A one-dimensional cluster ABCD with contact forces

The real line holds one particle A of mass 1, one particle B of mass 3, one particle C of mass 1 and one particle D of mass 5. H = Σpᵢ²/2mᵢ + Σgᵢⱼδ(xᵢ − xⱼ) over six pairs (ħ = 1), where g(AB) = −2, g(AC) = −1, g(AD) = −3, g(BC) = −4, g(BD) = −3 and g(CD) = 2. Is ABCD stable, and where is the bottom E of its spectrum?

Decimal bounds, including those on the margin of stability, are rounded outwards (lower ones down, upper ones up). Percentages come from the printed bounds.

A pair of reduced mass μ has the cusp exp(−κ|x|), with κ = −μg: κ(AB) = 2 × 3/4 = 3/2, κ(AC) = 1 × 1/2 = 1/2, κ(AD) = 3 × 5/6 = 5/2, κ(BC) = 4 × 3/4 = 3, κ(BD) = 3 × 15/8 = 45/8 and κ(CD) = −2 × 5/6 = −5/3. So AB is bound at −½ × 3/2 × 2 = −3/2, AC is bound at −½ × 1/2 × 1 = −1/4, AD is bound at −½ × 5/2 × 3 = −15/4, BC is bound at −½ × 3 × 4 = −6 and BD is bound at −½ × 45/8 × 3 = −135/16.

Hall–Post: the internal kinetic energy is the sum of the pairs' relative ones with weights (mᵢ + mⱼ)/10, and each weight divides that pair's energy. Dropping the CD repulsion leaves E ≥ −(3/2)/(2/5) − (1/4)/(1/5) − (15/4)/(3/5) − 6/(2/5) − (135/16)/(4/5) = −2355/64 ≥ −36.7969.

Barta: E is at least the least Hψ/ψ of any positive ψ. The product ψ of the six cusps cancels every δ, and decays in each gap at the rate a = Σκ of the pairs spanning it. With vᵢ = −∂ᵢ ln ψ/mᵢ, the twelve orderings up to reflection have
ordering | a | v | Hψ/ψ = −Σ½mv² | probability
ABCD | 9/2, 93/8, 155/24 | −9/2, −19/8, 31/6, 31/24 | −1733/48 | 0.0306
ABDC | 9/2, 93/8, 11/6 | −9/2, −19/8, 47/24, 11/6 | −1433/48 | 0.1079
ACBD | 9/2, 16/3, 155/24 | −9/2, −5/6, −3/8, 31/24 | −713/48 | 0.0668
ACDB | 9/2, 16/3, 81/8 | −9/2, −5/6, −23/24, 27/8 | −1433/48 | 0.0426
ADBC | 9/2, 143/24, 11/6 | −9/2, −7/24, 11/8, 11/6 | −713/48 | 0.2106
ADCB | 9/2, 143/24, 81/8 | −9/2, −7/24, −25/6, 27/8 | −1733/48 | 0.0381
BACD | 81/8, 93/8, 155/24 | −27/8, −3/2, 31/6, 31/24 | −1715/48 | 0.0136
BADC | 81/8, 93/8, 11/6 | −27/8, −3/2, 47/24, 11/6 | −1415/48 | 0.0480
BCAD | 81/8, 143/24, 155/24 | −27/8, 25/6, −1/2, 31/24 | −481/16 | 0.0266
BDAC | 81/8, 16/3, 11/6 | −27/8, 23/24, 7/2, 11/6 | −435/16 | 0.1046
CABD | 11/6, 16/3, 155/24 | −11/6, −7/2, −3/8, 31/24 | −195/16 | 0.1639
CBAD | 11/6, 143/24, 155/24 | −11/6, −11/8, −1/2, 31/24 | −141/16 | 0.1467
The least value, in ABCD and ADCB, proves E ≥ −1733/48 ≥ −36.1042. The probabilities go as 1/Πa, and averaging with their unrounded values gives E ≤ −19.9291.

The v need not be a gradient. Squaring ∂ᵢ + mᵢvᵢ proves E ≥ −max Σ½mv² whenever the separation speeds of two neighbours, before and after their exchange, add up to at least −2g: 4 for AB, 2 for AC, 6 for AD, 8 for BC, 6 for BD and −4 for CD. The optimum rounds to this, with v reversed and negated in mirror images.
ordering | v | Σ½mv²
ABCD | −3.67, −1.5, 4.6, 0.72 | 21.98545
ABDC | −4.13, −1.89, 1.66, 1.54 | 21.9614
ACBD | −4.76, −2.39, −0.49, 1.72 | 21.941
ACDB | −3.8, −0.5, −0.89, 2.9 | 21.94025
ADBC | −4.46, −0.8, 1.65, 3.55 | 21.9308
ADCB | −3.54, −0.03, −3.64, 2.46 | 21.97025
BACD | −2.52, −0.69, 4.65, 0.73 | 21.90715
BADC | −2.93, −1.17, 1.68, 1.6 | 21.8978
BCAD | −2.95, 2.35, −0.99, 1.5 | 21.93005
BDAC | −2.82, 0.5, 3.65, 2.35 | 21.9761
CABD | −3.3, −3.67, −0.81, 1.87 | 21.90585
CBAD | −4.28, −1.58, −0.44, 1.9 | 22.0256
In ADBC, for instance, AD has 3.66 + 2.34 = 6 with DABC, DB has 2.45 + 3.55 = 6 with ABDC and BC has 1.9 + 6.1 = 8 with ADCB. Hence E ≥ −22.0256.

For an upper bound, let the rate in a gap depend freely on the two groups that it separates: a = 4.3 for A–BCD, 9.4 for B–ACD, 2.7 for C–ABD, 7.7 for D–ABC, 10.9 for AB–CD, 6 for AC–BD and 7.1 for AD–BC.
ordering | probability | v | Σ½mv² | contacts Σga
ABCD | 0.0435 | −4.3, −2.2, 3.2, 1.54 | 27.55 | −8.6 − 43.6 + 15.4 = −36.8
ABDC | 0.1242 | −4.3, −2.2, 1.64, 2.7 | 26.87 | −8.6 − 32.7 + 5.4 = −35.9
ACBD | 0.0791 | −4.3, −1.7, −17/30, 1.54 | 17.10 | −4.3 − 24 − 23.1 = −51.4
ACDB | 0.0648 | −4.3, −1.7, −0.68, 47/15 | 26.57 | −4.3 + 12 − 28.2 = −20.5
ADBC | 0.1906 | −4.3, −0.56, 22/15, 2.7 | 16.90 | −12.9 − 21.3 − 10.8 = −45
ADCB | 0.0548 | −4.3, −0.56, −2.3, 47/15 | 27.40 | −12.9 + 14.2 − 37.6 = −36.3
BACD | 0.0199 | −47/15, −1.5, 3.2, 1.54 | 26.90 | −18.8 − 10.9 + 15.4 = −14.3
BADC | 0.0568 | −47/15, −1.5, 1.64, 2.7 | 26.22 | −18.8 − 32.7 + 5.4 = −46.1
BCAD | 0.0306 | −47/15, 2.3, −0.6, 1.54 | 23.48 | −37.6 − 7.1 − 23.1 = −67.8
BDAC | 0.1032 | −47/15, 0.68, 3.3, 2.7 | 24.97 | −28.2 − 18 − 2.7 = −48.9
CABD | 0.1260 | −2.7, −3.3, −17/30, 1.54 | 15.50 | −2.7 − 12 − 23.1 = −37.8
CBAD | 0.1065 | −2.7, −22/15, −0.6, 1.54 | 12.98 | −10.8 − 14.2 − 23.1 = −48.1
The unrounded entries give E ≤ −20.9389, and sums of 3, 8 and 24 such functions give −21.1116, −21.2694 and −21.2934 (0.96 s).

Against E ≤ −21.2934, relative gaps are 73% for Hall–Post, 70% for Barta and 3.1% for the unrounded v, whose bound is −21.9497 (30 ms). Dropping the CD repulsion lowers that to −25.549. Uncertified, the optimum's multipliers (and the trial state) give probability 0.163 (0.182) to ADBC, 0.141 (0.134) to ABDC and 0.100 (0.114) to CABD, the trial state's three likeliest orderings, while ⟨δ⟩ is 3.00 (2.99) for AB, 1.66 (1.65) for AC, 3.34 (3.37) for AD, 2.80 (2.60) for BC, 5.83 (5.87) for BD and 1.23 (1.59) for CD.

The same bound on the fragments gives thresholds of at least −17.0584 for C + ABD, at least −12.3013 for A + BCD, −39/4 for AD + BC, at least −8.8149 for D + ABC, −139/16 for AC + BD, at least −3.8196 for B + ACD and −3/2 for AB + CD. So ABCD is stable, by at least 4.2350, or about 20% of |E|.